Foreseeing from small pieces where a 2-RDM bound needs help: 8 electrons in 8 orbitals of methyl isocyanate with its C1–H7 bond stretched to 1.95 Å

Methyl isocyanate (C₂H₃NO, SMILES CN=C=O, with its heavy atoms numbered from the left), with its C1–H7 bond stretched from 1.09 to 1.95 Å. Its heavy atoms lie in the xy plane. Bond lengths in Å: N–C3 1.19; C3–O 1.16. We keep 8 electrons in 8 localized RHF/cc-pVDZ orbitals, and freeze the other 22. Filled in the mean field: 1 = σ(N–C3), 2 = π(C3–O), 3 = σ(C1–H7), 4 = πz(N–C3). Empty: 5 = σ*(C1–H7), 6 = πz*(N–C3–O), 7 = π*(N–C3–O), 8 = σ*(N–C3).

H = Σ h_pq E_pq + ½ Σ (pq|rs)(E_pq E_rs − δ_qr E_ps), where E_pq = a_p†a_q + b_p†b_q, and a and b annihilate up and down electrons. Our bounds are for this finite model, defined by these rounded integrals, with h_pq = h_qp, (pq|rs) = (qp|rs) = (rs|pq) and all others zero. Repulsion integrals under 12 were replaced by their mean field. All energies are in millihartree.
h11 = −4242, h22 = −2711, h33 = −1996, h44 = −3242, h55 = −1863, h66 = −2756, h77 = −2733, h88 = −2560, h12 = 41, h13 = 5, h15 = −21, h17 = −36, h18 = −141, h23 = −14, h25 = 17, h27 = 225, h28 = −13, h35 = −216, h37 = 74, h38 = 62, h46 = −71, h57 = −63, h58 = 63, h78 = −35
(11|11) = 828, (11|22) = 324, (11|33) = 203, (11|44) = 610, (11|55) = 229, (11|66) = 532, (11|77) = 526, (11|88) = 765, (22|22) = 665, (22|33) = 129, (22|44) = 279, (22|55) = 137, (22|66) = 428, (22|77) = 472, (22|88) = 342, (33|33) = 469, (33|44) = 220, (33|55) = 468, (33|66) = 178, (33|77) = 174, (33|88) = 207, (44|44) = 579, (44|55) = 247, (44|66) = 471, (44|77) = 430, (44|88) = 595, (55|55) = 505, (55|66) = 196, (55|77) = 191, (55|88) = 235, (66|66) = 532, (66|77) = 495, (66|88) = 549, (77|77) = 543, (77|88) = 538, (88|88) = 773
(14|14) = 90, (16|16) = 28, (17|17) = 33, (18|18) = 150, (27|27) = 108, (35|35) = 159, (46|46) = 114, (48|48) = 36, (67|67) = 21, (68|68) = 45, (78|78) = 43
(11|12) = −14, (11|15) = 21, (11|18) = 60, (11|27) = −90, (11|35) = 45, (11|37) = −17, (11|38) = −22, (11|46) = 33, (11|57) = 25, (11|78) = −37, (22|17) = 18, (22|18) = −45, (22|25) = −17, (22|27) = 119, (22|28) = 13, (22|35) = 19, (22|37) = −16, (22|46) = −73, (33|18) = 19, (33|27) = −19, (33|35) = −13, (33|37) = 16, (33|38) = 15, (33|46) = 35, (44|18) = 75, (44|27) = −63, (44|35) = 51, (44|37) = −12, (44|38) = −16, (44|46) = 82, (44|57) = 25, (44|78) = −17, (55|18) = 27, (55|27) = −22, (55|35) = 14, (55|37) = 15, (55|38) = 15, (55|46) = 43, (66|18) = −23, (66|27) = −29, (66|35) = 37, (66|37) = −18, (66|38) = −17, (66|46) = −33, (66|57) = 12, (66|78) = −14, (77|17) = 15, (77|18) = −34, (77|27) = −30, (77|35) = 33, (77|37) = −20, (77|38) = −17, (77|46) = −38, (77|78) = −23, (88|15) = 21, (88|18) = 54, (88|27) = −90, (88|35) = 48, (88|37) = −19, (88|38) = −23, (88|46) = 31, (88|57) = 24, (88|58) = 12, (88|78) = −17
(14|48) = 17, (14|68) = 54, (16|48) = 28, (16|68) = −13, (17|18) = −23, (17|46) = −21, (17|78) = −17, (18|27) = 12, (18|46) = 99, (18|57) = 13, (18|58) = 13, (28|78) = −13, (35|46) = 13, (35|57) = 12, (35|58) = 14, (46|57) = 13

We want to raise a lower bound on the energy E of the lowest singlet. In a large molecule, trying every condition would be too slow. Can small pieces of it, as in the method of increments, tell us which to add? The variational 2-RDM (two-electron reduced density matrix) lower bound, or bootstrap, is a semidefinite program. Its unknowns are the one- and two-body moments (expectation values), and it minimizes ⟨H⟩ under conditions that the true state meets. The moments that it finds, the minimizer, need not be those of any state. They can be taken real, and averaged over spin rotations and the changes of orbitals' signs that leave H unchanged. We start with the sum rules ⟨N⟩ = 8, ⟨E_pq N⟩ = 8⟨E_pq⟩ and ⟨S²⟩ = 0, and with ⟨O†O⟩ ≥ 0 for every O that removes two electrons (the P condition), adds two (Q) or moves one (G). At each step we try several further conditions, and keep the cheapest that gains at least half as much as the best.

For orbital 1, say, n1 = E11, m1 = 2 − n1, S1 is its spin, and z1, s1 and d1 project on zero, single and double occupation. A configuration lists the number of electrons in each orbital. The upper bound comes from a trial state, here the lowest singlet eigenvector, at −15046.106. Its main configurations, with their weights rounded down, are 22220000 90.3%, 22022000 6.8%, 22200200 0.84%, 20220020 0.66%, 12210101 0.43%, 22210100 0.15%. Numbers are computed in floating point unless they are called proved. Proved bounds are rounded outwards. Unproved energies and gains can be off by 1 in their last digit, as we round them so that they add up. Working uses the printed numbers, an expectation value given without working uses the unrounded moments, and a 0 may be a small number rounded.

We group each empty orbital with the filled one with which it has the largest exchange integral (pq|pq), which gives {1,8}, {2,7}, {3,5} and {4,6}. A piece is a few of these groups, with the other orbitals frozen at their mean-field occupations. P, Q and G are exact for two electrons or two holes, so the error starts with pairs of groups. We compare them with the lowest singlet of each such piece that has two to four empty orbitals.
piece | filled orbitals | largest integral that excites both | gap
{1,2,7,8} | σ(N–C3) and π(C3–O) | (18|27) = 12 | 0.216
{1,3,5,8} | σ(N–C3) and σ(C1–H7) | none | 0.009
{1,4,6,8} | σ(N–C3) and πz(N–C3) | (18|46) = 99 | 0.439
{2,3,5,7} | π(C3–O) and σ(C1–H7) | none | 0.034
{2,4,6,7} | π(C3–O) and πz(N–C3) | none | 3.174
{3,4,5,6} | σ(C1–H7) and πz(N–C3) | (35|46) = 13 | 0.364
If these errors simply added, the whole bound's would be 4.236.

Step 1. P, Q and G give −15052.373, which leaves a gap of 6.267. We show a few of the moments, rounded, in units of 10⁻⁴. We mostly pick ones that differ a lot from the trial state's, or that a test below depends on.
moment | meaning | trial state | minimizer
m2m4 | holes in π(C3–O) times holes in πz(N–C3) | 8 | 439
m2n6 | holes in π(C3–O) times electrons in πz*(N–C3–O) | 8 | 430
m2n7 | holes in π(C3–O) times electrons in π*(N–C3–O) | 305 | 455
m4n7 | holes in πz(N–C3) times electrons in π*(N–C3–O) | 12 | 398
n6n7 | electrons in πz*(N–C3–O) times electrons in π*(N–C3–O) | 11 | 379
E64² | a pair from πz(N–C3) to πz*(N–C3–O) | −1918 | −2136
E72² | a pair from π(C3–O) to π*(N–C3–O) | −1699 | −2062
Against the trial state, the minimizer changes the terms of H that move no electrons by +7.19. Among the others, it saves most on moving a pair from π(C3–O) to π*(N–C3–O) (−3.92), then a pair from πz(N–C3) to πz*(N–C3–O) (−2.48), then two electrons from σ(N–C3) and πz(N–C3) to πz*(N–C3–O) and σ*(N–C3) (−1.95).
With K = n5 + n6 + n7 + n8 electrons excited, ⟨K(K − 1)⟩/⟨K⟩ would be 1 for double excitations alone. It is 1.07 in the trial state and 1.87 in the minimizer, whose excitations come in larger bunches.

To find the numbered tests, we scan thousands of simple inequalities at the minimizer, and pick a few that it breaks, favouring short ones with a large estimated gain.

Erdahl's T2 condition is ⟨O†O + OO†⟩ ≥ 0 for any sum O of products of a creator followed by two annihilators. The three-body terms cancel.
(1) This tests the amplitude for moving a pair from πz(N–C3) to πz*(N–C3–O) with the T2 operators u = E24a4 and v = E26a6, writing (u,v) for ⟨u†v + vu†⟩.
(u,u) = ⟨½ m2 + z4 − ½ m2m4⟩ = ½(237) + 125 − ½(439) = 24
(v,v) = ⟨1 − ½ m2 − n6 + d6 + ½ m2n6⟩ = 10000 − ½(237) − 341 + 121 + ½(430) = 9876.5
(u,v) = ⟨½ E64²⟩ = ½(−2136) = −1068
For O = 9u + v, (O,O) = 81(24) + 9876.5 + 18(−1068) = −7403.5, which is impossible. The trial state gives 6488.

(2) An odd number of electrons in π(C3–O), πz*(N–C3–O) and π*(N–C3–O) leaves a net spin. With Y = m2 − n6 − n7 + 1 and T = S2 + S6 + S7, Y + 2Tz is odd, so its square is at least 1, and averaging over rotations gives 3Y² + 4T² ≥ 3.
⟨Y²⟩ = ⟨1 + 3 m2 − n6 − n7 + 2 z2 + 2 d6 + 2 d7 − 2 m2n6 − 2 m2n7 + 2 n6n7⟩ = 10000 + 3(237) − 341 − 251 + 2(109) + 2(121) + 2(117) − 2(430) − 2(455) + 2(379) = 9801
⟨T²⟩ = ⟨¾ s2 + ¾ s6 + ¾ s7 + 2 S2·S6 + 2 S2·S7 + 2 S6·S7⟩ = ¾(19) + ¾(99) + ¾(17) + 2(−9) + 2(−9) + 2(1) ≈ 67
⟨3Y² + 4T² − 3⟩ = 3(9801) + 4(67) − 30000 = −329, which is impossible. The trial state gives 38.

T1 is like T2, but for products of three annihilators. Braces limit O to some orbitals. Doublet or quartet limits O to that spin. We can ask that a few orbitals have a positive reduced density matrix, with only the electron numbers and spins that the other orbitals can complete. Its higher moments are new unknowns, shared with any other condition on those orbitals.
A condition's cost is its number of Lagrange multipliers: one for an equation or inequality, and r(r + 1)/2 for each spin block with r rows, which makes 6304 for P, Q and G. Its gain is the rise in the bound when we add it and solve again. Its gain in its piece is defined in the same way, for the piece made of its own orbitals, with the conditions kept so far that lie there.
condition | cost | gain in its piece | gain
T1 on {2,3,5,7} | 220 | 0.011 | 0.120
quartet T2 on {1,3,5,8} | 300 | 0.004 | 0.054
quartet T2 on {1,4,6,8} | 300 | 0.348 | 0.263
density matrix of {1,2,7,8} | 945 | 0.216 | 1.100
density matrix of {2,4,6,7} | 945 | 3.174 | 2.494
density matrix of {3,4,5,6} | 945 | 0.364 | 0.217
We keep the density matrix of {2,4,6,7}, and the gap falls to 3.773.

Step 2. The unit is now 10⁻⁵.
moment | meaning | trial state | minimizer
z1 | σ(N–C3) empty | 196 | 283
m3m4 | holes in σ(C1–H7) times holes in πz(N–C3) | 440 | 4993
m4n5 | holes in πz(N–C3) times electrons in σ*(C1–H7) | 438 | 5037
S1·S4 | spin correlation of σ(N–C3) and πz(N–C3) | −190 | −265
E61E84 | electrons from σ(N–C3) to πz*(N–C3–O) and from πz(N–C3) to σ*(N–C3) | 1346 | −667
⟨K(K − 1)⟩/⟨K⟩ is 1.86, against 1.07 in the trial state.

The negative eigenvalues of the whole T1 matrix, over spin orbitals, add up to −19106 in those units, with most weight on products of the orbitals 455 (9%), 336 (7%), 167 (7%) and 235 (7%). Those of T2 add up to −93056, led by 3†45 (7%), 5†36 (6%), 5†35 (2%) and 3†35 (2%).

(3) The spin of σ(N–C3) can't pair fully with πz(N–C3) and σ*(N–C3) at once. They have spin j ≤ 1, and its product with a spin ½ is at least −(j + 1)/2. So S1·(S4 + S8) ≥ −s1.
⟨s1 + S1·S4 + S1·S8⟩ = 433 + (−265) + (−266) = −98, which is impossible. The trial state gives 38.

(4) The spin of πz*(N–C3–O) can couple to σ(N–C3) only while that holds one electron, and S1·S6 is −¾ in a singlet and ¼ in a triplet. So S1·S6 ≤ ¼ s1.
⟨¼ s1 − S1·S6⟩ = ¼(433) − 150 ≈ −42, which is impossible. The trial state gives 17.9.

T2′ extends T2 by letting each of its two squares add its own single annihilators, on any of the same orbitals, to O.
condition | cost | gain in its piece | gain
T1 on {3,4,5,6} | 220 | 0.327 | 0.099
quartet T2 on {2,3,5,7} | 300 | 0.011 | 0.153
density matrix of {1,2,7,8} | 945 | 0.216 | 1.070
density matrix of {1,3,5,8} | 945 | 0.009 | 0.226
T1 on {1,3,4,5,6,8} | 2695 | 0.953 | 0.483
T2′ on {1,2,7,8} | 2928 | 0.216 | 0.842
T2′ on {1,4,6,8} | 2928 | 0.439 | 0.448
T2′ on {2,4,6,7} | 2928 | 0.000 | 0.000
We keep the density matrix of {1,2,7,8}, and the gap falls to 2.703.

Step 3. The unit is now 10⁻⁴.
moment | meaning | trial state | minimizer
d8 | σ*(N–C3) doubly occupied | 19 | 26
m4n5 | holes in πz(N–C3) times electrons in σ*(C1–H7) | 44 | 512
n5n6 | electrons in σ*(C1–H7) times electrons in πz*(N–C3–O) | 43 | 502
S6·S8 | spin correlation of πz*(N–C3–O) and σ*(N–C3) | −19 | −23
E61E84 | electrons from σ(N–C3) to πz*(N–C3–O) and from πz(N–C3) to σ*(N–C3) | 135 | 12
⟨K(K − 1)⟩/⟨K⟩ is 1.73, against 1.07 in the trial state.

(5) W = 8 S1·S8 + 5 S6·S8 vanishes unless σ*(N–C3) has an unpaired electron. If only orbital 1 has one too, W ≥ −6, and if only 6 has, W ≥ −15/4. If both have, W is 13/4 in the quartet and −27/4 or ¼ in the doublets. So W ≥ −(27/4) s8.
⟨(27/4) s8 + 8 S1·S8 + 5 S6·S8⟩ = (27/4)(46) + 8(−29) + 5(−23) = −36.5, which is impossible. The trial state gives 31.

From here on, if no candidate gains much, we also try T2′ on one or two pieces of three groups, which we pick by an estimate on the whole molecule.
condition | cost | gain in its piece | gain
quartet T2 on {2,4,6,7} | 300 | 0.000 | 0.000
quartet T2 on {3,4,5,6} | 300 | 0.327 | 0.122
density matrix of {1,3,5,8} | 945 | 0.009 | 0.182
density matrix of {1,4,6,8} | 945 | 0.439 | 0.899
density matrix of {2,3,5,7} | 945 | 0.034 | 0.150
T1 on {1,2,3,5,7,8} | 2695 | 0.135 | 0.292
T1 on {1,2,4,6,7,8} | 2695 | 0.659 | 0.653
T2′ on {1,2,7,8} | 2928 | 0.000 | 0.000
The last addition has cut the gain of T2′ on {1,2,7,8} from 0.842 to 0.000. We keep the density matrix of {1,4,6,8}, and the gap falls to 1.804.

Step 4.
moment | meaning | trial state | minimizer
m4n5 | holes in πz(N–C3) times electrons in σ*(C1–H7) | 44 | 500
n5n6 | electrons in σ*(C1–H7) times electrons in πz*(N–C3–O) | 43 | 502
E53² | a pair from σ(C1–H7) to σ*(C1–H7) | −5114 | −5140
E64² | a pair from πz(N–C3) to πz*(N–C3–O) | −1918 | −2005
E72² | a pair from π(C3–O) to π*(N–C3–O) | −1699 | −1765
Against the trial state, the minimizer changes the terms of H that move no electrons by +3.96. Among the others, it saves most on moving a pair from πz(N–C3) to πz*(N–C3–O) (−0.99), then a pair from π(C3–O) to π*(N–C3–O) (−0.72), then two electrons from σ(N–C3) and πz(N–C3) to πz*(N–C3–O) and σ*(N–C3) (−0.51).
⟨K(K − 1)⟩/⟨K⟩ is 1.65, against 1.07 in the trial state.

The negative eigenvalues of T1 add up to −1042, led by 336 (17%), 455 (17%), 458 (8%) and 237 (5%). Those of T2 add up to −5375, led by 5†36 (13%), 3†45 (13%), 5†35 (3%) and 6†55 (3%).

(6) This tests the amplitude for moving a pair from σ(C1–H7) to σ*(C1–H7) with the T2 operators u = E65a5 and v = E63a3.
(u,u) = ⟨½ n6 + d5 − ½ n5n6⟩ = ½(291) + 715 − ½(502) = 609.5
(v,v) = ⟨1 − m3 − ½ n6 + z3 + ½ m3n6⟩ = 10000 − 1451 − ½(291) + 720 + ½(499) = 9373
(u,v) = ⟨½ E53²⟩ = ½(−5140) = −2570
For O = 7u + 2v, (O,O) = 49(609.5) + 4(9373) + 28(−2570) = −4602.5, which is impossible. The trial state gives 5029.

condition | cost | gain in its piece | gain
T1 on {1,3,5,8} | 220 | 0.004 | 0.023
quartet T2 on {1,4,6,8} | 300 | 0.000 | 0.000
quartet T2 on {2,4,6,7} | 300 | 0.000 | 0.000
quartet T2 on {3,4,5,6} | 300 | 0.327 | 0.142
T1 on {1,2,3,5,7,8} | 2695 | 0.135 | 0.257
T1 on {1,2,4,6,7,8} | 2695 | 0.083 | 0.076
T1 on {1,3,4,5,6,8} | 2695 | 0.467 | 0.243
T2′ on {1,2,7,8} | 2928 | 0.000 | 0.000
T2′ on {2,3,5,7} | 2928 | 0.034 | 0.050
T2′ on {1,3,4,5,6,8} | 30201 | 0.735 | 0.443
T2′ on {2,3,4,5,6,7} | 30201 | 0.620 | 0.369
We keep T1 on {1,2,3,5,7,8}, and the gap falls to 1.547.

Step 5.
moment | meaning | trial state | minimizer
m3m4 | holes in σ(C1–H7) times holes in πz(N–C3) | 44 | 500
m4n5 | holes in πz(N–C3) times electrons in σ*(C1–H7) | 44 | 508
E53² | a pair from σ(C1–H7) to σ*(C1–H7) | −5114 | −5133
E64² | a pair from πz(N–C3) to πz*(N–C3–O) | −1918 | −2001
E72² | a pair from π(C3–O) to π*(N–C3–O) | −1699 | −1749
⟨K(K − 1)⟩/⟨K⟩ is 1.58, against 1.07 in the trial state.

(7) This tests the amplitude for moving a pair from σ(C1–H7) to σ*(C1–H7) with the T2 operators u = E43a3 and v = E45a5.
(u,u) = ⟨½ m4 + z3 − ½ m3m4⟩ = ½(293) + 718 − ½(500) = 614.5
(v,v) = ⟨1 − ½ m4 − n5 + d5 + ½ m4n5⟩ = 10000 − ½(293) − 1446 + 713 + ½(508) = 9374.5
(u,v) = ⟨½ E53²⟩ = ½(−5133) = −2566.5
For O = 4u + v, (O,O) = 16(614.5) + 9374.5 + 8(−2566.5) = −1325.5, which is impossible. The trial state gives 1852.

condition | cost | gain in its piece | gain
T1 on {2,3,5,7} | 220 | 0.011 | 0.000
T1 on {2,4,6,7} | 220 | 0.000 | 0.000
quartet T2 on {1,4,6,8} | 300 | 0.000 | 0.000
T2′ on {1,3,5,8} | 2928 | 0.009 | 0.008
T2′ on {3,4,5,6} | 2928 | 0.362 | 0.202
quartet T2 on {1,2,4,6,7,8} | 4095 | 0.097 | 0.038
quartet T2 on {1,3,4,5,6,8} | 4095 | 0.464 | 0.228
T2′ on {1,2,3,5,7,8} | 30201 | 0.072 | 0.244
T2′ on {1,3,4,5,6,8} | 30201 | 0.735 | 0.396
T2′ on {2,3,4,5,6,7} | 30201 | 0.620 | 0.297
We keep T2′ on {3,4,5,6}, and the gap falls to 1.345.

Step 6.
moment | meaning | trial state | minimizer
m3n6 | holes in σ(C1–H7) times electrons in πz*(N–C3–O) | 44 | 134
m4n5 | holes in πz(N–C3) times electrons in σ*(C1–H7) | 44 | 141
n5n6 | electrons in σ*(C1–H7) times electrons in πz*(N–C3–O) | 43 | 137
E64² | a pair from πz(N–C3) to πz*(N–C3–O) | −1918 | −1967
E72² | a pair from π(C3–O) to π*(N–C3–O) | −1699 | −1746

The negative eigenvalues of T1 add up to −227, led by 267 (15%), 345 (12%), 148 (9%) and 356 (6%). Those of T2 add up to −971, led by 4†27 (3%), 6†46 (3%), 6†18 (3%) and 6†35 (3%).

condition | cost | gain in its piece | gain
T1 on {3,4,5,6} | 220 | 0.000 | 0.002
quartet T2 on {1,2,7,8} | 300 | 0.000 | 0.000
quartet T2 on {1,4,6,8} | 300 | 0.000 | 0.000
density matrix of {2,3,5,7} | 945 | 0.034 | 0.007
T1 on {1,3,4,5,6,8} | 2695 | 0.256 | 0.028
T2′ on {1,3,5,8} | 2928 | 0.009 | 0.016
T2′ on {2,4,6,7} | 2928 | 0.000 | 0.000
quartet T2 on {1,2,3,5,7,8} | 4095 | 0.005 | 0.045
quartet T2 on {1,2,4,6,7,8} | 4095 | 0.097 | 0.043
quartet T2 on {2,3,4,5,6,7} | 4095 | 0.139 | 0.024
T2′ on {1,2,3,5,7,8} | 30201 | 0.072 | 0.263
T2′ on {1,2,4,6,7,8} | 30201 | 0.386 | 0.275
T2′ on {1,3,4,5,6,8} | 30201 | 0.492 | 0.194
We keep T2′ on {1,2,4,6,7,8}, and the gap falls to 1.070.

At three of the six steps, a condition with the largest gain in its piece also gained most in the whole. These six additions cost 38659. Leaving out each addition in turn would lose 0.177, 0.025, 0.033, 0.218, 0.212 and 0.275. For comparison, P, Q and G would leave 2.241 with all of T1 at a cost of 15792, or 0.128 with all of T2′ at a cost of 164856.

For the conditions that we kept, the Lagrange multipliers write H as a constant plus terms with nonnegative expectation values (a sum-of-squares certificate, too long to print). Rounding them and the trial state, checking in exact arithmetic and rounding the result outwards proves −15047.178 ≤ E ≤ −15046.106.
Evaluating the certificate in the trial state shows where the remaining gap is, rounded so as to add up: 0.089 in P, 0.026 in Q, 0.495 in G, 0.071 in the density matrix of {2,4,6,7}, 0.016 in the density matrix of {1,2,7,8}, 0.011 in the density matrix of {1,4,6,8}, 0.128 in T1 on {1,2,3,5,7,8}, 0.049 in T2′ on {3,4,5,6} and 0.185 in T2′ on {1,2,4,6,7,8}.